CO₃²⁹⁺ as a kite: a lower bound from the local energy, built term by term

An electron moves around these fixed nuclei, with positions (x, y, z) in bohr:
  1: charge 6 at (0.442, 0, 0)
  2: charge 8 at (−0.206, 0, 0)
  3: charge 8 at (0.01, 0.216, 0)
  4: charge 8 at (0.01, −0.216, 0)
E is the ground-state energy. In atomic units, without the constant repulsion between the nuclei, H = −∇²/2 + V, where V is the sum over the nuclei of −(charge)/(distance from the nucleus). Write Δ for ∇².
A variational calculation with many Gaussians gives E ≈ −102.06 (computed). The task is to prove a lower bound without a basis set.

Terms that are alike share a coefficient, and are written as sums:
  Σ is over all the nuclei
  Σ_A is over nucleus 1
  Σ_B is over nucleus 2
  Σ_C is over nuclei 3 and 4
  Σ_K is over the pairs (2, 3) and (2, 4), 0.31 apart
  Σ_M is over the pairs (1, 3) and (1, 4), 0.48 apart
  Σ_N is over the pair (1, 2), 0.65 apart
  Σ_T is over the triple (2, 3, 4)
  Σ_U is over the triple (1, 3, 4)
Inside a sum, a, b and d are the electron's distances from the first, second and third nucleus. So |∇a| = 1 and Δa = 2/a, and c = ∇a·∇b is the cosine of the angle between the directions to the two nuclei. Also r² = x² + y² + z².

The local energy of φ = exp(−S) is
  W = Hφ/φ = V + ΔS/2 − |∇S|²/2.
For any state ψ, integration by parts gives ⟨ψ|H − W|ψ⟩ = ∫|∇ψ − ψ∇φ/φ|²/2 ≥ 0, so E ≥ inf W (Barta's inequality). Here S must be finite inside the region. It may have cusps, but no kink across a surface, which would add a delta function to W. W is concave in the coefficients of S, so optimizing them is a convex problem with one constraint for each configuration, and only a few constraints are active. Adding a multiple of f to S changes W at the rate Δf/2 − ∇S·∇f. It can raise the best bound by at most its coefficient times the sum of these rates, weighted by the active constraints' Lagrange multipliers. Limits are for ε → 0⁺. Where W diverges, the constraint is that its leading coefficient is not negative, and the rates are those of that coefficient. The rates use the printed coefficients. Multipliers and optimized values are only computed. The multipliers add up to 1, apart from those where W diverges, and negligible ones are left out. “Proved” means that W ≥ the bound was verified for all configurations by interval arithmetic on boxes, with 1/r as a coordinate far away, and with each pole bounded through its coefficient. Proved bounds are rounded down, and the gaps and their percentages come from the bounds and E as printed.

Start with S = α Σ_A(a) + β Σ_B(a) + γ Σ_C(a), a product of orbitals on all the nuclei. W's poles at the nuclei must not be negative, so α ≥ 6, β ≥ 8 and γ ≥ 8. But far away all the ∇a are parallel, so |∇S|² tends to at least 900, and the best bound is only −450. S needs each cusp only near its own nucleus.

Each new term comes from a scan of simple ones, with additive constants sized from the variational calculation. Every candidate in turn is added, with all the coefficients roughly optimized, and one is picked by how close its bound comes to the computed E, with a penalty for a long formula. The other candidates shown are sampled afterwards, favouring those that gain, but leaving out any that beat it or nearly tie. Pairs of the candidates shown are tried too, though some may be skipped. A pair is kept only if it looks clearly better than those tried that include the term picked and have no tiny coefficient. The search also tries dropping a term that it added earlier, or changing any additive constant in it. These tries are reported only when they are adopted.

Round 1. About 320 candidates are tried for a term δf, including these:
  f = Σ_M((a − b)⁴), Δf = Σ_M(8(a − b)³/a − 8(a − b)³/b + 24(1 − c)(a − b)²).
  f = Σ_M((a − b)³), Δf = Σ_M(−6a²/b + 30a + 6b²/a − 30b − 12ac + 12bc).
  f = Σ_K(a/(0.2 + b)), Δf = Σ_K(2/(a(0.2 + b)) − 2a/(b(0.2 + b)²) − 2c/(0.2 + b)² + 2a/(0.2 + b)³).
  f = Σ_B(ln(0.2 + a)), Δf = Σ_B(2/(a(0.2 + a)) − 1/(0.2 + a)²).
  f = Σ_U(1/(a + b + d)).
  f = Σ_N(1/(a + b)), Δf = Σ_N(−2/(a(a + b)²) − 2/(b(a + b)²) + 4(1 + c)/(a + b)³).
  f = ln(Σ_A(exp(−6a)) + 1.5 Σ_B(exp(−6a)) + Σ_C(exp(−6a))).
With all the coefficients optimized again:
  f | best δ | bound
  Σ_M((a − b)⁴) | −24 | −214.6
  Σ_M((a − b)³) | no gain (meaning under about 1% of what is left to gain)
  Σ_K(a/(0.2 + b)) | −1.9 | −171.9
  Σ_B(ln(0.2 + a)) | 0.91 | −351.1
  Σ_U(1/(a + b + d)) | −4.4 | −373.8
  Σ_N(1/(a + b)) | −1.8 | −404.6
  ln(Σ_A(exp(−6a)) + 1.5 Σ_B(exp(−6a)) + Σ_C(exp(−6a))) | −1.7 | −105.5
Keep ln(Σ_A(exp(−6a)) + 1.5 Σ_B(exp(−6a)) + Σ_C(exp(−6a))), so that S = α Σ_A(a) + β Σ_B(a) + γ Σ_C(a) + δ ln(Σ_A(exp(−6a)) + 1.5 Σ_B(exp(−6a)) + Σ_C(exp(−6a))).
With δ = −1.7, γ = 1, β = −0.2 and α = −0.3, E ≥ −105.7 is proved, which leaves a gap of 3.6 to the computed E.
At the optimum, the active constraints are:
  (1) (−0.037, 0, 0.112), 0.20 from nucleus 2: multiplier 0.69
  (2) (0, 0.29, 0), 0.075 from nucleus 3: multiplier 0.2
  (3) (−0.25, 0, 0), 0.044 from nucleus 2: multiplier 0.11

Round 2. About 310 candidates are tried for a term ηf, including these:
  f = √(0.1 + r²), Δf = 3/√(0.1 + r²) − r²/((0.1 + r²)√(0.1 + r²)).
  f = 1/Σ(a), for which, with m for the sum, ∇m = Σ((1)∇a), Δm = Σ(2/a) and Δf = 2|∇m|²/m³ − Δm/m².
  f = Σ_K(1/(0.1 + ab)), Δf = Σ_K(−2a/(b(0.1 + ab)²) − 2b/(a(0.1 + ab)²) − 2c/(0.1 + ab)² + 2a²/(0.1 + ab)³ + 2b²/(0.1 + ab)³ + 4abc/(0.1 + ab)³).
  f = Σ_U(abd/(a + b + d)²).
With all the coefficients optimized again:
  f | rates at (1), (2), (3) | weighted sum | best η | bound
  √(0.1 + r²) | 2.6, −4.6, −3.5 | 0.49 | 3.7 | −104.3
  1/Σ(a) | −2.8, 12, 8.5 | 1.4 | 0.13 | −105.5
  Σ_K(1/(0.1 + ab)) | 26, 120, −510 | −14 | −0.012 | −105.5
  Σ_U(abd/(a + b + d)²) | −0.17, 0.11, −0.83 | −0.19 | −7.6 | −104.7
Keep √(0.1 + r²), so that S = α Σ_A(a) + β Σ_B(a) + γ Σ_C(a) + δ ln(Σ_A(exp(−6a)) + 1.5 Σ_B(exp(−6a)) + Σ_C(exp(−6a))) + η√(0.1 + r²).
With η = 4, δ = −2, γ = −0.3, β = −1.7 and α = −1.1, E ≥ −104.5 is proved, which leaves a gap of 2.4.
At the optimum, the active constraints are:
  (1) (−0.09, 0.24, 0), 0.10 from nucleus 3: multiplier 0.37
  (2) (−0.05, 0, 0), 0.16 from nucleus 2: multiplier 0.32
  (3) (0.086, 0.266, 0.077), 0.12 from nucleus 3: multiplier 0.31
  (4) (ε − 0.206, 0, 0), on nucleus 2: εW → β − 4.89δ − 8 (to three digits), multiplier 0.81

Round 3. About 300 candidates are tried for a term ζf, including these:
  f = y²/(0.1 + r²)², Δf = 2/(0.1 + r²)² − 28y²/(0.1 + r²)³ + 24r²y²/(0.1 + r²)⁴.
  f = ln(30 Σ_A(exp(−15a)) + Σ_B(exp(−15a)) + Σ_C(exp(−15a))).
  f = ln(Σ_A(exp(−4a)) + Σ_B(exp(−4a)) + 0.5 Σ_C(exp(−4a))).
  f = ln(Σ_A(exp(−10a)) + Σ_B(exp(−10a)) + 10 Σ_C(exp(−10a))).
  f = z²/√(0.1 + r²), Δf = −7z²/((0.1 + r²)√(0.1 + r²)) + 3r²z²/((0.1 + r²)²√(0.1 + r²)) + 2/√(0.1 + r²).
  f = ln(Σ(1/(0.3 + a)⁴)), for which, with m for the sum, ∇m = Σ((−4/(0.3 + a)⁵)∇a), Δm = Σ(20/(0.3 + a)⁶ − 8/(a(0.3 + a)⁵)) and Δf = Δm/m − |∇m|²/m².
  f = ln(Σ_A(exp(−4a)) + Σ_B(exp(−4a)) + 2 Σ_C(exp(−4a))).
With all the coefficients optimized again:
  f | rates at (1), (2), (3), (4) | weighted sum | best ζ | bound
  y²/(0.1 + r²)² | −86, 95, −47, 0 | −16 | −0.011 | −104.18
  ln(30 Σ_A(exp(−15a)) + Σ_B(exp(−15a)) + Σ_C(exp(−15a))) | −15, 37, 57, −15 | 12 | 0.012 | −104.20
  ln(Σ_A(exp(−4a)) + Σ_B(exp(−4a)) + 0.5 Σ_C(exp(−4a))) | 3.5, −9.8, 15, −2.9 | 0.46 | 0.32 | −104.23
  ln(Σ_A(exp(−10a)) + Σ_B(exp(−10a)) + 10 Σ_C(exp(−10a))) | −21, −2.2, 22, −5.1 | −5.8 | −0.071 | −104.08
  z²/√(0.1 + r²) | 2.5, 3.1, 0.24, 0 | 2.0 | 0.073 | −104.20
  ln(Σ(1/(0.3 + a)⁴)) | 6.9, 2.4, 36, −12 | 4.8 | 0.031 | −104.18
  ln(Σ_A(exp(−4a)) + Σ_B(exp(−4a)) + 2 Σ_C(exp(−4a))) | 0.026, −11, 13, −1.8 | −0.94 | −1.0 | −103.44
Keep ln(Σ_A(exp(−4a)) + Σ_B(exp(−4a)) + 2 Σ_C(exp(−4a))), so that S = α Σ_A(a) + β Σ_B(a) + γ Σ_C(a) + δ ln(Σ_A(exp(−6a)) + 1.5 Σ_B(exp(−6a)) + Σ_C(exp(−6a))) + η√(0.1 + r²) + ζ ln(Σ_A(exp(−4a)) + Σ_B(exp(−4a)) + 2 Σ_C(exp(−4a))).
With ζ = −1, η = 5.6, δ = −1.59, γ = −1.76, β = −1.507 and α = −1.02, E ≥ −103.5 is proved, which leaves a gap of 1.4.
At the optimum, the active constraints are:
  (1) (−0.07, 0, 0), 0.14 from nucleus 2: multiplier 0.4
  (2) (0.07, 0.3, 0), 0.10 from nucleus 3: multiplier 0.22
  (3) (−0.06, 0, 0.32), 0.35 from nucleus 2: multiplier 0.18
  (4) (−0.048, 0.207, 0), 0.059 from nucleus 3: multiplier 0.11
  (5) (−0.26, 0, 0), 0.054 from nucleus 2: multiplier 0.09

Round 4. About 300 candidates are tried for a term κf, including these:
  f = Σ_T(abd/(a + b + d)²).
  f = x²/√(0.03 + r²), Δf = −7x²/((0.03 + r²)√(0.03 + r²)) + 3r²x²/((0.03 + r²)²√(0.03 + r²)) + 2/√(0.03 + r²).
  f = Σ_B(ln(0.5 + a)), Δf = Σ_B(2/(a(0.5 + a)) − 1/(0.5 + a)²).
  f = Σ_N(ln(0.03 + (a − b)²)), Δf = Σ_N(4(a − b)/(a(0.03 + (a − b)²)) − 4(a − b)/(b(0.03 + (a − b)²)) + 4(1 − c)/(0.03 + (a − b)²) + 8(a − b)²(c − 1)/(0.03 + (a − b)²)²).
  f = x/(0.03 + r²)², Δf = 24r²x/(0.03 + r²)⁴ − 20x/(0.03 + r²)³.
With all the coefficients optimized again:
  f | rates at (1), (2), (3), (4), (5) | weighted sum | best κ | bound
  Σ_T(abd/(a + b + d)²) | −0.23, −0.53, −0.82, 1.4, 0.93 | −0.12 | −0.49 | −103.40
  x²/√(0.03 + r²) | 4.9, 0.71, 2.8, 1.4, −14 | 1.5 | 0.048 | −103.41
  Σ_B(ln(0.5 + a)) | 5.9, −10, −8.5, 6.0, 12 | 0.37 | 0.37 | −103.37
  Σ_N(ln(0.03 + (a − b)²)) | −14, 79, 9.3, −61, −49 | 2.3 | 0.011 | −103.42
  x/(0.03 + r²)² | 13000, 84, −310, 970, −1600 | 5100 | 0.000065 | −103.23
Keep x/(0.03 + r²)², so that S = α Σ_A(a) + β Σ_B(a) + γ Σ_C(a) + δ ln(Σ_A(exp(−6a)) + 1.5 Σ_B(exp(−6a)) + Σ_C(exp(−6a))) + η√(0.1 + r²) + ζ ln(Σ_A(exp(−4a)) + Σ_B(exp(−4a)) + 2 Σ_C(exp(−4a))) + κx/(0.03 + r²)².
With κ = 0.00006, ζ = −1, η = 5.6, δ = −1.6, γ = −1.763, β = −1.565 and α = −1.07, E ≥ −103.26 is proved, which leaves a gap of 1.2.

So far, S = −1.07 Σ_A(a) − 1.565 Σ_B(a) − 1.763 Σ_C(a) − 1.6 ln(Σ_A(exp(−6a)) + 1.5 Σ_B(exp(−6a)) + Σ_C(exp(−6a))) + 5.6√(0.1 + r²) − ln(Σ_A(exp(−4a)) + Σ_B(exp(−4a)) + 2 Σ_C(exp(−4a))) + 0.00006x/(0.03 + r²)²
gives E ≥ −103.26. The gap is 1.2% of the binding energy, −E.

The search went further. Those steps are left out, as each gained little or was not proved, but they did lead to a better bound. The best one proved is E ≥ −102.96, which leaves a gap of 0.90, and comes from
  S = −0.824 Σ_A(a) − 1.194 Σ_B(a) − 1.83 Σ_C(a) − 2.51 ln(Σ_A(exp(−6a)) + 1.5 Σ_B(exp(−6a)) + Σ_C(exp(−6a))) + 5.54√(0.1 + r²) − 0.8 ln(Σ_A(exp(−4a)) + Σ_B(exp(−4a)) + 2 Σ_C(exp(−4a))) + 0.00006x/(0.03 + r²)² + 0.8 ln(Σ_A(exp(−6a)) + Σ_B(exp(−6a)) + 0.5 Σ_C(exp(−6a))) + 0.03 ln(10 Σ_A(exp(−10a)) + Σ_B(exp(−10a)) + Σ_C(exp(−10a))).